Classical Heisenberg spins on the pyrochlore lattice, with J₁ and J₃

The infinite pyrochlore lattice has sites (0,0,0), (1,1,0), (1,0,1), (0,1,1), repeated with periods (2,2,0), (2,0,2) and (0,2,2), with metric R² = x² + y² + z². Each site has a classical unit vector S in three dimensions, and H = Σ J Sᵢ·Sⱼ, counting each pair once, with couplings labelled by symmetry class.

class | R² | example | pairs per site
1 | 2 | (0,0,0) to (1,1,0) | 3
3 | 8 | (0,0,0) to (−2,2,0), no site at its midpoint | 3

Bound the ground-state energy per site, E₀, for (J₁, J₃) = (5, 2), (−5, 1), (8, −1) and (−3, 1).

Decimal bounds are rounded outwards (lower ones down, upper ones up). Gaps come from the printed bounds.

The Luttinger–Tisza method relaxes |S| = 1 on every site to ⟨|S|²⟩ = 1 on average. The energy is then a quadratic form in Fourier modes, so E₀ ≥ min λ(k), where λ is the lowest eigenvalue of Λ = ½ Σ J e^(ik·r), summed over the separations r from one sublattice to another. Here k·r = ux + vy + wz, and the sublattices are those of (0,0,0), (0,1,1), (1,0,1) and (1,1,0). The nonzero upper entries are
Λ₁₁ = J₃(cos(2u−2w) + cos(2u−2v) + cos(2v−2w))
Λ₁₂ = J₁ cos(v+w)
Λ₁₃ = J₁ cos(u+w)
Λ₁₄ = J₁ cos(u+v)
Λ₂₂ = J₃(cos(2u+2v) + cos(2u+2w) + cos(2v−2w))
Λ₂₃ = J₁ cos(u−v)
Λ₂₄ = J₁ cos(u−w)
Λ₃₃ = J₃(cos(2u+2v) + cos(2u−2w) + cos(2v+2w))
Λ₃₄ = J₁ cos(v−w)
Λ₄₄ = J₃(cos(2u+2w) + cos(2u−2v) + cos(2v+2w))

Symmetric points of the zone, with some exact eigenvalues, are:
k₁ = (0°, 0°, 0°): 3J₃ − J₁ (×3), 3J₁ + 3J₃
k₂ = (90°, 0°, 0°): −J₁ − J₃ (×2), J₁ − J₃ (×2)
k₃ = (90°, 45°, 0°): −J₁ − J₃ (×2), J₁ − J₃ (×2)
k₄ = (45°, 45°, 45°): −J₁ − J₃ (×2), 2J₁ − J₃, 3J₃

For (5, 2), in terms of each class's mean C = ⟨Sᵢ·Sⱼ⟩, the energy per site is E = 15C₁ + 6C₃ ≥ −21. A squared sum of the spins a, b, c, … of a cluster is never negative, and averaging it over the cluster's symmetry images constrains these means. Brackets give the classes of its pairs. Elaborate squares can do better than simple ones, but are listed only where they match the best bound from λ.
On the equilateral triangle a (0,0,0), b (−2,2,0), c (−2,0,2) [all pairs in class 3], ⟨|a + b + c|²⟩ = 3 + 6C₃, so L₁ = 1 + 2C₃ ≥ 0.
On the regular tetrahedron a (0,0,0), b (1,1,0), c (1,0,1), d (0,1,1) [all pairs in class 1], ⟨|a + b + c + d|²⟩ = 4 + 12C₁, so L₂ = 1 + 3C₁ ≥ 0. So E + 8 = 3L₁ + 5L₂ ≥ 0.
In floating point, λ = 1, −7, −7, −7 at the symmetric points. The least found is −8, at k = (60°, 60°, 0°). The eigenvector there would need |S|² = (0, 2, 2, 0) on the sublattices.
Coplanar spins at azimuth k·r + φ on the site at r (one φ for each sublattice), with k = (0°, 90°, 0°), φ = (0°, 180°, 180°, 0°), all at polar angle 90° (as whenever none is given), have C = (−1/3, −1/3) and E = −7. So −8 ≤ E₀ ≤ −7. Relative to the size of the upper bound, the gaps were 200% (bonds) and 14% (squares). The lower bound used only ⟨|S|²⟩ = 1, so it holds for every mode. The uniform mode has eigenvalue 21, so at magnetization M, E ≥ −8 + 29M², and a field h ≥ 58, which adds −hM, saturates the spins.

For (−5, 1), E = −15C₁ + 3C₃ ≥ −18.
On a (−1,0,−1), b (0,0,0), c (−2,2,0), d (0,1,1) [ab, bd in class 1; ac, ad, cd in a further class 2, with R² = 6; bc in 3], ⟨|3b + c − 2a − 2d|²⟩ = 18 − 24C₁ + 6C₃, so L₃ = 3 − 4C₁ + C₃ ≥ 0. So E + 12 = 3L₃ + 3(1 − C₁) ≥ 0.
Here λ = −12, −6, −6, −11 at the symmetric points. The least found is −12, at k₁.
Collinear spins with k = (0°, 0°, 0°), φ = (0°, 0°, 0°, 0°) have C = (1, 1) and E = −12. So E₀ = −12. The gaps were 50% (bonds) and 0 (squares).

For (8, −1), E = 24C₁ − 3C₃ ≥ −27. Better, E + 11 = 8L₂ + 3(1 − C₃) ≥ 0.
Here λ = −11, −7, −7, −7 at the symmetric points. The least found is −11, at k₁.
Collinear spins with k = (0°, 0°, 0°), φ = (0°, 180°, 180°, 0°) have C = (−1/3, 1) and E = −11. So E₀ = −11. The gaps were 145% (bonds) and 0 (squares).

For (−3, 1), E = −9C₁ + 3C₃ ≥ −12. Better, E + 57/8 = (3/8)L₁ + (9/4)L₃ ≥ 0.
Here λ = −6, −4, −4, −7 at the symmetric points. The least found is −7, at k₄. A grid of N steps along each reciprocal period misses at most B(2π/N)²/8, where B sums bounds on Λ's second derivatives in those phases. With B = 33/4, the grids N = 8, 64, 8192 (refined only where needed, in interval arithmetic) each have the least λ = −7, and so prove E₀ ≥ −7.64, −7.0100, −7.0001, in 0.7 s. The eigenvector at (45°, 45°, 45°) would need |S|² = (0, 4/3, 4/3, 4/3) on the sublattices.
Coplanar spins with k = (0°, 0°, 41.4°), φ = (0°, 0°, 0°, 0°) have C = (0.8334, 0.4169) and E ≤ −6.2499. Noncoplanar spins, optimized in the 32-site cell with periods (4,4,0), (4,0,4), (0,4,4) (directions not listed), have C = (0.65825, −0.33333) and E ≤ −6.9242. So −7.0001 ≤ E₀ ≤ −6.9242. The gaps were 73% (bonds), 2.9% (squares) and 1.1% (Luttinger–Tisza).